Which orbitals give the best lower bound from a few operators: one C–H σ bond and one C–N π bond of the anion [CH2-]N=S

The anion CH₂NS⁻ (SMILES [CH2-]N=S). Bond lengths in Å: C–N 1.27; C–H5 1.09. We keep 4 electrons in 4 localized RHF/6-31G orbitals, and freeze the other 28. Filled in the mean field: 1 = σ(C–H5), 2 = π(C–N). Empty: 3 = π*(C–N), 4 = σ*(C–H5).

Let a_p and b_p remove an up and a down electron from orbital p, and E_pq = a_p†a_q + b_p†b_q. Then H = Σ h_pq E_pq + ½ Σ (pq|rs) (E_pq E_rs − δ_qr E_ps) is defined by these rounded integrals, with h_pq = h_qp and (pq|rs) = (qp|rs) = (rs|pq). Any others are set to zero. That can drop small repulsion integrals, apart from their mean field, which we add to h. With that and the rounding, this H is only a model of the active space. Energies are in millihartree.
h11 = −1932, h22 = −1468, h33 = −1125, h44 = −1048, h14 = −146, h23 = −157
(11|11) = 684, (11|22) = 381, (11|33) = 376, (11|44) = 636, (22|22) = 483, (22|33) = 488, (22|44) = 388, (33|33) = 519, (33|44) = 386, (44|44) = 638
(12|12) = 20, (13|13) = 21, (14|14) = 157, (23|23) = 151, (24|24) = 13, (34|34) = 16
(11|14) = 2, (11|23) = 99, (22|14) = 79, (22|23) = −20, (33|14) = 82, (33|23) = −48, (44|23) = 95
(12|13) = 20, (12|24) = 14, (12|34) = 15, (13|24) = 15, (13|34) = 16, (14|23) = 34, (24|34) = 14

E₀ is the lowest energy of this finite-basis H for 4 electrons with total spin 0. ⟨H⟩ is linear in the moments γ_pq = ⟨E_pq⟩ and Γ(pq|rs) = ⟨E_pq E_rs⟩ − δ_qr γ_ps, the spin-free one- and two-electron reduced density matrices (RDMs). As H is real, we can take the state to be real, with γ_pq = γ_qp and Γ(pq|rs) = Γ(rs|pq) = Γ(qp|sr). Minimizing ⟨H⟩ over all values of the moments that meet a chosen set of necessary conditions is a semidefinite program, and gives a lower bound (the variational 2-RDM method, or bootstrap).

Our operators are the excitations E_pq, the triplet excitations M_pq = √6 b_p†a_q, the singlet pairs S_pq = b_q a_p + b_p a_q, the triplet pairs T_pq = √6 a_q a_p, the hole pairs S† and T†, and c_p = √2 a_p and c†. The square roots only clear fractions. Averaging a state over all directions of its spin leaves γ and Γ unchanged, so we always do so, for trial states too. Then γ and Γ determine the averages of our operators' products. Normal ordering gives
⟨E_pq†E_rs⟩ = δ_pr γ_qs + Γ(qp|rs)
⟨S_pq†S_rs⟩ = Γ(pr|qs) + Γ(ps|qr)
⟨T_pq†T_rs⟩ = Γ(pr|qs) − Γ(ps|qr)
For holes, add 2δ_pq w_rs + 2δ_rs w_pq − δ_ps w_rq − δ_rq w_ps to each Γ(pq|rs), where w = δ − γ.

The N-representability conditions that we impose are:
- Sum rules, two for the number of electrons and one for the total spin: Σ γ_pp = 4, Σ_r Γ(pq|rr) = 3γ_pq and Σ_r Γ(pr|rq) = 0.
- Box bounds: 0 ≤ γ_pp ≤ 2, 0 ≤ Γ(pp|qq) ≤ 4, and any other γ is within ±1 and Γ within ±2.
- ⟨A†A⟩ ≥ 0 for each single operator A above.
- The square O†O has ⟨O†O⟩ ≥ 0 for every real combination O of the operators in a chosen basis, so that their moment matrix ⟨A†B⟩ is positive semidefinite. It has a block for each type of operator, and the constant 1 counts as type E. Complete blocks give the P (S, T), Q (S†, T†) and G (E, M) conditions.

This H is small enough to diagonalize, so we do that first. To make a trial state, we take the main kets of the exact lowest state, and optimize and round their amplitudes. This trial state, which we don't normalize, gives an upper bound. In its kets, pq creates the singlet pair a_p†b_q† + a_q†b_p†, and pp creates a_p†b_p†.
ψ = 100|11 22⟩ − 21|11 33⟩ − 9|22 44⟩ + 2|12 34⟩ + 2|33 44⟩ − |11 23⟩ − |22 33⟩
Its energy is U ≈ −4196.302, and its correlation energy, counted from its first ket, is 47. The orbitals hold 1.98, 1.91, 0.09 and 0.02 electrons. By the gap we mean U minus the lower bound, and by a gain or loss a rise or fall of the lower bound. We also solve with complete blocks beforehand, and use that bound and E₀ to judge our progress and decide when to stop.

We start with these operators in the basis:
Complete blocks: M, S
The bound is then −4218.68.

A complete block is the same condition in any orbitals, but a few operators are not, and nor are the box bounds. We add up to 14 operators in these orbitals, and then start again in atom-centred orbitals that span the same space. To set that budget, we made a first run in each set of orbitals, not shown here. Each could go past 14 operators while its gap was still large, but had to stop once it had 26 or more. They added 20 and 14 respectively. We took the smallest number, but at least 14. At each step we look for single operators or small groups that would rule out the current minimizer, and shortlist them, mainly by cheap estimates that use ψ. We try each candidate by solving again, and keep the one that raises the bound most per operator. Those that we show or work through are picked afterwards: the winner, and a sample that favours large gains and violations. Choices are made before rounding, and ties or very near ties are broken arbitrarily. Gains, losses and computed bounds follow from the rounded gaps, so a very small gain or loss shows as zero. Moments, matrix entries, weights and other diagnostics are each rounded from unrounded values, so they can disagree in the last digits, or show as zero when small. Numbers are computed in floating point unless they are called proved. Proved bounds are rounded outwards, and the windows between them come from the printed numbers, as do percentages. By the minimizer we mean the optimal moments, taken near their analytic centre if they aren't unique.

In tables, O combines the new operators, and perhaps some already in the basis, so that its square has a negative average at the minimizer.

Steps 1 to 4, showing only what we keep:
step | gap | add | O | ⟨O†O⟩ | in ψ | gain
1 | 22.38 | E14, E32, E41 | E14 + 0.3 E32 + 0.1 E41 | −0.17 | 0.15 | 12.64
2 | 9.74 | E23 | E14 + E23 + 0.3 E32 + 0.2 E41 | −0.12 | 0.027 | 1.98
3 | 7.76 | 1, E11, E44 | E11 + E44 − 2 | −0.027 | 0.0004 | 3.22
4 | 4.54 | E21, E34 | E34 + 0.5 E21 | −0.021 | 0.017 | 0.94

The dual solution is a certificate: it writes ⟨H⟩ as the bound plus nonnegative terms, such as weighted squares. A term's slack is its value in ψ, so the slacks add up to the gap and show where the bound, or ψ, falls short. In a tight certificate, an operator's square can therefore have a large weight only if the operator nearly annihilates ψ. A certificate's split into squares isn't unique, so squares that we quote in different places can come from different splits. If a square averages to −v at the minimizer, forcing it up to zero should raise the bound by about kv²/2, where k is its stiffness. A new operator often gains more than that, since it allows other squares too. One extra solve gives the stiffness of every square: 1/k = gᵀ(∇²Φ)⁻¹g, where g is the gradient of that average with respect to the independent moments, and Φ = −μ Σ log det is the interior-point solver's barrier, summed over the blocks and scalar inequalities, at the central path's point with μ = gap/200.

Step 5. The gap is 3.60. We try 15 candidates, and show 7.
Slack in each block or other part of the certificate, leaving out any that rounds to zero: single operators 0.08, E 1.38, M 1.46, S 0.68.
Terms with most slack, taking at most one from each block: the square of E34 + 0.41 E21 with weight 78 has 1.1; the square of M13 + 0.48 M12 − 0.3 M21 − 0.13 M24 + … with weight 18 has 0.8; the square of S33 + 0.82 S44 + 0.8 S14 + 0.33 S23 + … with weight 57 has 0.39.
(a) The minimizer has Γ(12|12) = −0.024 (0.004 in ψ; coefficient 20 in ⟨H⟩, counting every term with this moment), Γ(12|34) = −0.033 (−0.023 in ψ; coefficient 30 in ⟨H⟩), γ11 = 1.980, γ22 = 1.912, γ44 = 0.020, Γ(12|21) = −1.899, Γ(12|43) = −0.004 and Γ(34|43) = −0.006. For O = E34 + 0.8 E12 + 0.6 E21,
⟨O†O⟩ = [γ44 + Γ(34|43)] + 0.64[γ22 + Γ(12|21)] + 0.36[γ11 + Γ(12|21)] + 1.6Γ(12|43) + 1.2Γ(12|34) + 0.96Γ(12|12) = 0.0140 + 0.0083 + 0.0292 − 0.0064 − 0.0396 − 0.0230 = −0.0175, against 0.037 in ψ.
Adding E12 would give the enlarged matrix the lowest eigenvalue −0.0085, whose eigenvector's square has stiffness 2800, which suggests a gain of 0.10. It gains 0.23.
(b) The minimizer has Γ(12|13) = −0.013 (0.000 in ψ; coefficient 40 in ⟨H⟩). For A = S23†, B = S11† and C = S44†,
⟨A†A⟩ = 2 − γ22 − γ33 + Γ(22|33) + Γ(23|32) = 0.001
⟨A†B⟩ = 2Γ(12|13) = −0.026, ⟨B†B⟩ = 4 − 4γ11 + 2Γ(11|11) = 0.040
⟨A†C⟩ = 2Γ(24|34) = 0.00, ⟨B†C⟩ = 2Γ(14|14) = −0.38, ⟨C†C⟩ = 4 − 4γ44 + 2Γ(44|44) = 3.96
So O = A + 0.9B + 0.1C has ⟨O†O⟩ = −0.042, against 0.0022 in ψ.
Adding S11†, S23† and S44† would give eigenvalue −0.024 and stiffness 1500, so we expect 0.43. They gain 0.36.
Gains from other candidates: E13 → 0.18; E43 → 0.21; S11†, S22† and S33† → 0.35; T14 and T23 → 0.04; T14† and T23† → 0.04.
We keep E12, which moves an electron from π(C–N) to σ(C–H5). Since E12 puts an electron into the nearly full σ(C–H5), it nearly annihilates ψ, and its square averages to only 0.019 there. The new certificate has E12 in the square of E34 + 0.41 E21 + 0.15 E12, with weight 86, and its cross terms with E12 supply 26 of the coefficient 30 of Γ(12|43) in ⟨H⟩.

Step 6. The gap is 3.37. We try 17 candidates, and show 9.
The off-diagonal moments that lower the minimizer's energy most, relative to ψ, are Γ(14|33) = −0.015 (0.000 in ψ; coefficient 164 in ⟨H⟩), Γ(11|23) = −0.042 (−0.030 in ψ; coefficient 198 in ⟨H⟩), Γ(14|14) = −0.191 (−0.179 in ψ; coefficient 157 in ⟨H⟩) and Γ(14|23) = −0.053 (−0.039 in ψ; coefficient 68 in ⟨H⟩).
add | lowest eigenvector of the enlarged matrix | eigenvalue −v | eigenvector's square in ψ | k | kv²/2 | gain
E13 | 0.7 E34 + 0.5 E13 + 0.4 E21 + 0.2 E12 | −0.0036 | 0.012 | 67000 | 0.43 | 0.34
E13, E24, E43 | 0.7 E34 + 0.5 E13 + 0.3 E21 + 0.3 E24 + … | −0.010 | 0.011 | 5400 | 0.27 | 0.48
E33 | E14 − 0.1 E23 + 0.1 E33 + 0.09 E41 + … | −0.0018 | 0.0020 | 24000 | 0.04 | 0.11
E43 | 0.7 E34 − 0.6 E12 − 0.3 E43 + 0.2 E21 | −0.0065 | 0.013 | 7300 | 0.15 | 0.13
S11†, S22†, S33† | 0.8 S22† + 0.6 S11† + 0.2 S33† | −0.035 | 0.012 | 380 | 0.23 | 0.18
S11†, S23† | 0.9 S23† + 0.5 S11† | −0.020 | 0.0089 | 2300 | 0.46 | 0.43
S11†, S23†, S44† | 0.7 S23† + 0.7 S11† + 0.07 S44† | −0.033 | 0.0004 | 1700 | 0.93 | 0.52
T14, T23 | 0.7 T14 − 0.7 T23 | −0.0086 | 0.0037 | 1400 | 0.05 | 0.04
T14†, T23† | 0.7 T23† − 0.7 T14† | −0.0086 | 0.0037 | 1400 | 0.05 | 0.04
We keep E13, which moves an electron from π*(C–N) to σ(C–H5). Since E13 puts an electron into the nearly full σ(C–H5), it nearly annihilates ψ, and its square averages to only 0.0017 there. The new certificate has E13 in the square of E34 + 0.49 E13 + 0.47 E21 + 0.19 E12, with weight 84, and its cross terms with E13 supply all of the coefficient 40 of Γ(12|13) in ⟨H⟩.

Step 7. The gap is 3.03. We try 13 candidates, and show 7.
add | eigenvector | −v | in ψ | k | kv²/2 | gain
E24 | 0.6 E13 + 0.6 E24 + 0.4 E12 + 0.3 E21 + … | −0.0050 | 0.010 | 4700 | 0.06 | 0.07
E24, E31, E42 | 0.6 E13 + 0.6 E24 + 0.3 E12 + 0.2 E21 + … | −0.0086 | 0.0078 | 4300 | 0.16 | 0.14
E43 | 0.7 E34 − 0.7 E12 − 0.3 E43 + 0.1 E13 + … | −0.0081 | 0.013 | 4000 | 0.13 | 0.12
S11†, S22†, S33† | 0.8 S22† + 0.6 S11† + 0.2 S33† | −0.046 | 0.012 | 210 | 0.22 | 0.09
S11†, S23† | 0.9 S23† + 0.4 S11† | −0.0076 | 0.0056 | 2200 | 0.06 | 0.11
T14, T23 | 0.7 T14 − 0.7 T23 | −0.016 | 0.0037 | 660 | 0.08 | 0.02
T14†, T23† | 0.7 T23† − 0.7 T14† | −0.016 | 0.0037 | 660 | 0.08 | 0.02
We keep E43, which moves an electron from π*(C–N) to σ*(C–H5).

With 12 operators added, the bound is −4199.215 and the gap is 2.913. We stop here, after trying one more step and undoing it, because its best candidate, S11† and S23†, would gain 0.074, which is only 0.037 per operator.

The sum-of-squares certificate for the conditions that we chose, rounded to rational numbers and verified in exact arithmetic, proves E₀ ≥ −4199.216. These are some of its main squares:
weight | operator | slack
242 | E44 + 0.99 E11 + 0.46 E23 − 1.97 + … | 0.11
137 | M14 − 0.28 M33 − 0.26 M22 − 0.1 M41 + … | 0.18
124 | S33 + 0.21 S22 + 0.19 S23 − 0.09 S14 + … | 0.19
The sum E11 + E44 counts the electrons in σ(C–H5) and σ*(C–H5) together, and that number fluctuates much less than its parts: its variance is 0.00038 in ψ, against 0.033 for E44 alone.
To see why M14 and M41 go together, note that M14|22 44⟩ = −M41|11 22⟩. These kets have amplitudes −9 and 100 in ψ, so they cancel in M14 − 0.09 M41. Its square averages to 0.0023 in ψ, against 0.051 for M14 alone.
Note that S33|11 33⟩ = S22|11 22⟩. These kets have amplitudes −21 and 100 in ψ, so they cancel in S33 + 0.21 S22. Its square averages to 0.0004 in ψ, against 0.17 for S33 alone.

With the trial state, we have proved −4199.216 ≤ E₀ ≤ −4196.302, a window of 2.914, or 6.2% of ψ's correlation energy. Our earlier diagonalization gave E₀ ≈ −4196.407, so the lower bound is off by 2.809 and the upper by 0.105.

Now take atom-centred orbitals. In terms of the first set of orbitals χ, they are:
1 = sp(C→H5) ≈ 0.73χ1 + 0.68χ4
2 = s(H5) ≈ 0.68χ1 − 0.73χ4
3 = p(C) ≈ 0.73χ2 + 0.68χ3
4 = p(N) ≈ 0.68χ2 − 0.73χ3
The integrals are rounded afresh, so E₀ may change a little:
h11 = −1667, h22 = −1314, h33 = −1464, h44 = −1130, h12 = −428, h34 = −161
(11|11) = 810, (11|22) = 492, (11|33) = 594, (11|44) = 332, (22|22) = 800, (22|33) = 365, (22|44) = 240, (33|33) = 578, (33|44) = 342, (44|44) = 716
(12|12) = 13, (13|13) = 65, (23|23) = 4, (34|34) = 5
(11|34) = −8, (22|12) = 21, (33|12) = −10, (33|34) = −2, (44|12) = −10, (44|34) = −11
(13|14) = −4, (13|23) = 4

As before, we first diagonalize H, solve with complete blocks, and make a trial state:
ψ = 50|12 34⟩ + 44|11 34⟩ + 37|22 34⟩ + 34|12 33⟩ + 30|12 44⟩ + 29|11 33⟩ + 29|11 44⟩ + 28|22 33⟩ + 21|22 44⟩ + 3|13 24⟩
Its energy is U ≈ −4195.507, and its correlation energy, counted from the determinant of its most occupied natural orbitals, is 48. The orbitals hold 1.07, 0.93, 1.04 and 0.96 electrons.

With the same starting basis, the bound is −4218.53.

Steps 1 to 3, showing only what we keep:
step | gap | add | O | ⟨O†O⟩ | in ψ | gain
1 | 23.02 | E11, E12, E44 | E11 − 0.6 E44 − 0.5 E12 | −0.20 | 0.17 | 10.11
2 | 12.91 | E21, E34 | E44 − 0.9 E11 − 0.5 E21 + 0.5 E34 | −0.080 | 0.080 | 4.25
3 | 8.66 | E33 | E11 − 0.6 E44 − 0.42 E33 − 0.4 E12 + 0.38 E21 | −0.014 | 0.0075 | 1.91

Step 4. The gap is 6.75. We try 12 candidates, and show 8.
Terms with most slack: the square of M13 + 0.84 M24 + 0.69 M23 + 0.6 M14 + … with weight 13 has 2.2; the square of E11 − 0.67 E44 + 0.4 E21 − 0.39 E12 + … with weight 158 has 1.2; the square of S22 + 0.92 S44 − 0.59 S11 − 0.55 S34 + … with weight 63 has 0.6.
(a) The minimizer has Γ(12|22) = 0.435 (0.448 in ψ; coefficient 42 in ⟨H⟩) and Γ(22|22) = 0.322 (0.344 in ψ). For A = S22† and B = S12†,
⟨A†A⟩ = 4 − 4γ22 + 2Γ(22|22) = 0.932
⟨A†B⟩ = −2γ12 + 2Γ(12|22) = −1.070, ⟨B†B⟩ = 2 − γ11 − γ22 + Γ(11|22) + Γ(12|21) = 1.189
So O = A + 0.9B has ⟨O†O⟩ = −0.031, against 0.0012 in ψ.
Adding S12† and S22† would give eigenvalue −0.018 and stiffness 2600, so we expect 0.42. They gain 0.52.
(b) The minimizer has γ44 = 0.9669 (0.963 in ψ), Γ(44|44) = 0.2620 (0.267 in ψ), Γ(33|33) = 0.3368 (0.341 in ψ), γ33 = 1.0376 and Γ(33|44) = 0.7043. For O = E33 + E44 − 2,
⟨O†O⟩ = [γ33 + Γ(33|33)] + [γ44 + Γ(44|44)] + 4 + 2Γ(33|44) − 4γ33 − 4γ44 = 1.3744 + 1.2289 + 4.0000 + 1.4086 − 4.1504 − 3.8676 = −0.0061, against 0 in ψ.
Adding the constant would give eigenvalue −0.0015 and stiffness 230000, so we expect 0.26. It gains 1.52.
(c) The minimizer has Γ(12|22) = 0.435 (0.448 in ψ; coefficient 42 in ⟨H⟩) and Γ(22|22) = 0.322 (0.344 in ψ). For A = S22†, B = S12† and C = S33†,
⟨A†A⟩ = 4 − 4γ22 + 2Γ(22|22) = 0.932
⟨A†B⟩ = −2γ12 + 2Γ(12|22) = −1.070, ⟨B†B⟩ = 2 − γ11 − γ22 + Γ(11|22) + Γ(12|21) = 1.189
⟨A†C⟩ = 2Γ(23|23) = −0.06, ⟨B†C⟩ = 2Γ(13|23) = −0.05, ⟨C†C⟩ = 4 − 4γ33 + 2Γ(33|33) = 0.52
So O = A + 0.9B + 0.2C has ⟨O†O⟩ = −0.052, against 0.023 in ψ.
Adding S12†, S22† and S33† would give eigenvalue −0.027 and stiffness 3600, so we expect 1.3. They gain 2.03.
Gains from other candidates: E22 → 1.52; E43 → 0.87; S34† and S44† → 0.76; T12 and T34 → 0.21; T12† and T34† → 0.21.
We keep the constant.

Step 5. The gap is 5.23. We try 17 candidates, and show 10.
Off the diagonal, the energy is lowered most by Γ(13|13) = −0.05 (0.00 in ψ; coefficient 65 in ⟨H⟩), Γ(13|31) = −0.62 (−0.58 in ψ; coefficient 65 in ⟨H⟩) and Γ(12|22) = 0.443 (0.448 in ψ; coefficient 42 in ⟨H⟩).
add | eigenvector | −v | in ψ | k | kv²/2 | gain
E31, E32, E42 | 0.8 E31 + 0.5 E42 − 0.3 E32 | −0.019 | 0.014 | 2900 | 0.52 | 0.57
E43 | 0.6 E44 − 0.4 E33 + 0.4 E34 − 0.3 E43 + … | −0.0034 | 0.0015 | 14000 | 0.08 | 0.52
S11†, S12†, S33† | 0.8 S11† + 0.6 S12† + 0.2 S33† | −0.019 | 0.023 | 9000 | 1.6 | 1.36
S12†, S22†, S33† | 0.7 S22† + 0.7 S12† + 0.2 S33† | −0.016 | 0.018 | 9800 | 1.3 | 1.13
S13†, S23† | 0.8 S13† + 0.6 S23† | −0.0012 | 0.010 | 14000 | 0.01 | 0.01
S33†, S44† | 0.7 S33† − 0.7 S44† | −0.0019 | 0.0025 | 32000 | 0.06 | 0.10
S34†, S44† | 0.8 S44† + 0.6 S34† | −0.0035 | 0.0010 | 11000 | 0.07 | 0.06
T14, T23, T24 | 0.8 T14 − 0.5 T24 − 0.4 T23 | −0.0054 | 0.045 | 910 | 0.01 | 0.01
T12†, T34† | 0.8 T34† + 0.6 T12† | −0.0040 | 0.0023 | 970 | 0.01 | 0.06
T13†, T14†, T23† | 0.8 T23† + 0.5 T13† − 0.4 T14† | −0.0054 | 0.045 | 910 | 0.01 | 0.01
We keep E43, which moves an electron from p(C) to p(N). The operator E43 − E44 takes an electron from the antibonding combination of p(C) and p(N), φ3 − φ4 (where φ_p is orbital p), which holds only 0.08 electrons. So its square averages to only 0.27 in ψ, against 1.7 for E43 alone. The new certificate has E43 in the square of E44 + 0.54 E33 − 0.14 E43 + 0.06 E11 − 1.6 + …, with weight 494, and its cross terms with E43 supply −8.9 of the coefficient −16 of Γ(11|34) in ⟨H⟩.

Step 6. The gap is 4.71. We try 10 candidates, and show 8.
(a) The minimizer has Γ(13|13) = −0.05 (0.00 in ψ; coefficient 65 in ⟨H⟩) and Γ(13|23) = −0.018 (0.000 in ψ; coefficient 8 in ⟨H⟩). For A = S11†, B = S12† and C = S33†,
⟨A†A⟩ = 4 − 4γ11 + 2Γ(11|11) = 0.675
⟨A†B⟩ = −2γ12 + 2Γ(11|12) = −0.889, ⟨B†B⟩ = 2 − γ11 − γ22 + Γ(11|22) + Γ(12|21) = 1.182
⟨A†C⟩ = 2Γ(13|13) = −0.091, ⟨B†C⟩ = 2Γ(13|23) = −0.036, ⟨C†C⟩ = 4 − 4γ33 + 2Γ(33|33) = 0.53
So O = A + 0.8B + 0.2C has ⟨O†O⟩ = −0.018, against 0.024 in ψ.
Adding S11†, S12† and S33† would give eigenvalue −0.013 and stiffness 13000, so we expect 1.1. They gain 0.96.
(b) The minimizer has Γ(14|23) = 0.04 (0.00 in ψ; coefficient 0 in ⟨H⟩). For A = T12† and B = T34†,
⟨A†A⟩ = 6 − 3γ11 − 3γ22 + Γ(11|22) − Γ(12|21) = 0.000
⟨A†B⟩ = Γ(13|24) − Γ(14|23) = −0.0048, ⟨B†B⟩ = 6 − 3γ33 − 3γ44 + Γ(33|44) − Γ(34|43) = 0
So O = A + B has ⟨O†O⟩ = −0.010, against 0.0047 in ψ.
Adding T12† and T34† would give eigenvalue −0.0046 and stiffness 740, so we expect 0.01. They gain 0.02.
(c) The minimizer has Γ(23|23) = −0.04 (0.00 in ψ; coefficient 4 in ⟨H⟩) and Γ(12|22) = 0.445 (0.448 in ψ; coefficient 42 in ⟨H⟩). For A = S22†, B = S12† and C = S33†,
⟨A†A⟩ = 4 − 4γ22 + 2Γ(22|22) = 0.962
⟨A†B⟩ = −2γ12 + 2Γ(12|22) = −1.063, ⟨B†B⟩ = 2 − γ11 − γ22 + Γ(11|22) + Γ(12|21) = 1.182
⟨A†C⟩ = 2Γ(23|23) = −0.076, ⟨B†C⟩ = 2Γ(13|23) = −0.036, ⟨C†C⟩ = 4 − 4γ33 + 2Γ(33|33) = 0.53
So O = A + 0.9B + 0.2C has ⟨O†O⟩ = −0.016, against 0.023 in ψ.
Adding S12†, S22† and S33† would give eigenvalue −0.0090 and stiffness 18000, so we expect 0.73. They gain 0.83.
Gains from other candidates: E13, E23 and E24 → 0.56; E13 and E24 → 0.11; E31, E32 and E42 → 0.81; E31 and E42 → 0.11; T12 and T34 → 0.02.
We keep S11†, S12† and S33†. The operator S12† + 1.1 S11† puts an electron into the bonding combination of s(H5) and sp(C→H5), φ2 + 1.1φ1, which already holds 1.98 electrons. So its square averages to only 0.031 in ψ, against 1.2 for S12† alone. The new certificate has S12† in the square of S11† + 0.76 S12† + 0.1 S33†, with weight 93, and its cross terms with S12† supply −282 of the coefficient −856 of γ12 in ⟨H⟩.

Step 7. The gap is 3.75. We try 9 candidates, and show 4.
(a) The minimizer has Γ(13|31) = −0.62 (−0.58 in ψ; coefficient 65 in ⟨H⟩) and Γ(24|42) = −0.509 (−0.476 in ψ; coefficient 0 in ⟨H⟩). For A = E31 and B = E42,
⟨A†A⟩ = γ11 + Γ(13|31) = 0.453
⟨A†B⟩ = Γ(13|42) = −0.4427, ⟨B†B⟩ = γ22 + Γ(24|42) = 0.420
So O = A + B has ⟨O†O⟩ = −0.012, against 0.055 in ψ.
Adding E31 and E42 would give eigenvalue −0.0066 and stiffness 5600, so we expect 0.12. They gain 0.18, though neither helps alone.
(b) The minimizer has Γ(13|31) = −0.618 (−0.58 in ψ; coefficient 65 in ⟨H⟩), Γ(24|42) = −0.509 (−0.476 in ψ; coefficient 0 in ⟨H⟩), γ11 = 1.071, γ12 = 0.977, γ22 = 0.929, Γ(13|32) = −0.503, Γ(13|42) = −0.443, Γ(23|32) = −0.42 and Γ(23|42) = −0.426. For O = E31 + 0.7 E42 − 0.4 E32,
⟨O†O⟩ = [γ11 + Γ(13|31)] + 0.49[γ22 + Γ(24|42)] + 0.16[γ22 + Γ(23|32)] + 1.4Γ(13|42) − 0.8[γ12 + Γ(13|32)] − 0.56Γ(23|42) = 0.453 + 0.206 + 0.081 − 0.620 − 0.379 + 0.239 = −0.020, against 0.026 in ψ.
Adding E31, E32 and E42 would give eigenvalue −0.014 and stiffness 10000, so we expect 1.0. They gain 0.87, though none of them helps alone.
(c) The minimizer has γ33 = 1.038, γ34 = 0.914, γ44 = 0.962, Γ(13|41) = −0.489, Γ(14|41) = −0.45 and Γ(14|42) = −0.474. For O = E24 + 0.7 E13 + 0.4 E14,
⟨O†O⟩ = [γ44 + Γ(24|42)] + 0.49[γ33 + Γ(13|31)] + 0.16[γ44 + Γ(14|41)] + 1.4Γ(13|42) + 0.8Γ(14|42) + 0.56[γ34 + Γ(13|41)] = 0.453 + 0.206 + 0.082 − 0.620 − 0.379 + 0.238 = −0.020, against 0.026 in ψ.
Adding E13, E14 and E24 would give eigenvalue −0.014 and stiffness 9900, so we expect 1.0. They gain 0.85, though none of them helps alone.
Gains from other candidates: E13 and E24 → 0.18.
We keep E31, E32 and E42. The operator E31 − 1.1 E32 takes an electron from the antibonding combination of sp(C→H5) and s(H5), φ1 − 1.1φ2, which holds only 0.018 electrons. So its square averages to only 0.024 in ψ, against 0.49 for E31 alone. The new certificate has E31 in the square of E31 − 0.54 E32 + 0.48 E42, with weight 65.

With 14 operators added, the bound is −4198.391 and the gap is 2.884.

The sum-of-squares certificate for the conditions that we chose, rounded to rational numbers and verified in exact arithmetic, proves E₀ ≥ −4198.391. These are some of its main squares:
weight | operator | slack
635 | E44 + 0.56 E33 + 0.4 E11 − 1.98 + … | 0.03
223 | E11 + 0.79 E33 − 0.46 E12 − 1.76 + … | 0.08
113 | M44 + 0.85 M33 + 0.65 M22 − 0.5 M21 + … | 0.46

With the trial state, we have proved −4198.391 ≤ E₀ ≤ −4195.506, a window of 2.885, or 6.0% of ψ's correlation energy. Our earlier diagonalization gave E₀ ≈ −4195.755, so the lower bound is off by 2.636 and the upper by 0.249.

Each set of orbitals has its own trial state, and complete blocks would leave them gaps of 1.660 and 1.831. So to compare them, we give how far each gap is above that:
operators added, at most | localized orbitals | atom-centred orbitals
0 | 20.72 | 21.19
3 | 8.08 | 11.08
6 | 6.10 | 4.92
8 | 2.88 | 2.88
11 | 1.37 | 1.92
14 | 1.253 | 1.053
The search in localized orbitals stopped at 12 operators, so its column can't improve beyond that.